Electron capture from He⁺ (n = 3) into F⁸⁺ (n = 10)

An electron in ℝ³ has H = −½Δ − 9/r_A − 2/r_B in atomic units, with A and B fixed R apart. In ξ = (r_A+r_B)/R and η = (r_B−r_A)/R, the level 10lπ of FHe¹⁰⁺ has axial angular momentum m = 1, one node in ξ and 7 nodes in η, and 11mπ has one more in η (the names are those of the united atom). How close do their energies E come for 25 ≤ R ≤ 35?

Bounds are rounded outwards (lower ones down, upper ones up). Percentages and the tables' bounds on the gap come from the printed numbers.

A's n = 10 parabolic state with n₁ = 1, n₂ = 7 has E ≈ −0.4050 − 2/R − 20/R² − 1300/(9R³), and B's n = 3 state with n₂ = 0 has E ≈ −2/9 − 9/R + 81/(4R²) + 81/(4R³). To order 1/R these uncertified curves meet at 7/(329/1800) = 38.3, and with all their terms at 29.9. Their combinations have 7 + 0 = 7 or 8 nodes in η.

With E = −2p²/R², 2r_Ar_B(H−E) is the sum of X = −∂(ξ²−1)∂ + 1/(ξ²−1) + p²(ξ²−1) − 11Rξ on ξ > 1 and Y = −∂(1−η²)∂ + 1/(1−η²) + p²(1−η²) − 7Rη on |η| < 1. Both levels use X's second eigenvalue α, with Y's eighth or ninth β. Those never coincide, so 10lπ and 11mπ can't cross. As α + β grows with p and vanishes at a level, the level is above a trial energy exactly when α + β > 0 there. On Laguerre and Legendre series, X and Y are diagonal plus a sum of squares. Dropping the squares beyond a cut gives exact floors under α and β, and zeroing the coefficients beyond it gives ceilings.
At R = 30.38 and p = 15.19, 10lπ has α ≤ −253.38 and β ≤ 253.27, so α + β ≤ −0.11, and 11mπ has α ≥ −253.4 and β ≥ 253.7, so α + β ≥ 0.3. In Y, 230.7(1−η²) − 212.7η crests at η = −0.46 with the value 279.7, 26.4 above 10lπ's β ≈ 253.3, so the electron has to tunnel from B to A.

At 30.38, cuts at N Laguerre and L Legendre terms give:
N | L | 10lπ | 11mπ | apart by at least | time
3 | 16 | [−0.893, −0.496] | [−0.825, −0.448] | overlap | 20 ms
3 | 18 | [−0.738, −0.496] | [−0.605, −0.470] | overlap | 20 ms
4 | 20 | [−0.525, −0.499] | [−0.517, −0.489] | overlap | 20 ms
4 | 23 | [−0.5043, −0.4998] | [−0.5017, −0.4985] | overlap | 20 ms
5 | 26 | [−0.50035, −0.50029] | [−0.49919, −0.49913] | 0.0011 | 20 ms
6 | 29 | [−0.50030, −0.50029] | [−0.49914, −0.49913] | 0.00115 | 30 ms

From 25 to 35 the two trade places. The last column has each one's probability (uncertified) of being on B's side of the crest in Y's potential.
R | 10lπ | 11mπ | gap ≤ | on B
25 | [−0.557, −0.556] | [−0.532, −0.531] | 0.026 | 0.95, 0.09
30 | [−0.5033, −0.5032] | [−0.5013, −0.5012] | 0.0021 | 0.86, 0.14
30.2 | [−0.5017, −0.5016] | [−0.5003, −0.5002] | 0.0015 | 0.71, 0.29
30.38 | [−0.500299, −0.500298] | [−0.499139, −0.499138] | 0.00117 | 0.43, 0.57
30.5 | [−0.4996, −0.4995] | [−0.4983, −0.4982] | 0.0014 | 0.24, 0.76
30.8 | [−0.4981, −0.4980] | [−0.4960, −0.4959] | 0.0022 | 0.05, 0.95
35 | [−0.483, −0.482] | [−0.465, −0.464] | 0.019 | <0.01, >0.99

A table says nothing between its rows, but the product RE falls as R grows, by the virial theorem. So on a stretch [x, y] the gap is at least (y × 11mπ's floor at y − x × 10lπ's ceiling at x)/y. For instance,
on [33.8, 35], (33.8×0.486 − 35×0.465)/35 ≥ 0.00433;
on [32.86, 33.8], (32.86×0.489 − 33.8×0.473)/33.8 ≥ 0.00240;
on [32.19, 32.86], (32.19×0.4922 − 32.86×0.4797)/32.86 ≥ 0.00246;
on [30.4, 30.437], (30.4×0.50016 − 30.437×0.49875)/30.437 ≥ 0.000801;
on [30.363, 30.4], (30.363×0.50041 − 30.4×0.49901)/30.4 ≥ 0.000790;
on [30.326, 30.363], (30.326×0.50066 − 30.363×0.49926)/30.363 ≥ 0.000789;
on [26.4, 27.48], (26.4×0.539 − 27.48×0.515)/27.48 ≥ 0.00281;
on [25, 26.4], (25×0.556 − 26.4×0.522)/26.4 ≥ 0.00451.
31 stretches prove a gap of at least 0.000700, 56 stretches (2.3 s) prove 0.00105, and 116 stretches (4.4 s) prove 0.00114. So the least gap is in [0.00114, 0.00117], which fixes it to 2.6%; its top end is 0.53% of He⁺'s n = 3 binding energy.

The slopes of the two series differ by 7/R² − 80.5/R³ − 494/R⁴ = 0.00413 at R = 30.4. With that, Landau–Zener theory (no bound) gives even odds of capture in one passage at the radial speed π(0.00117)²/(2 ln 2 × 0.00413) = 0.00075.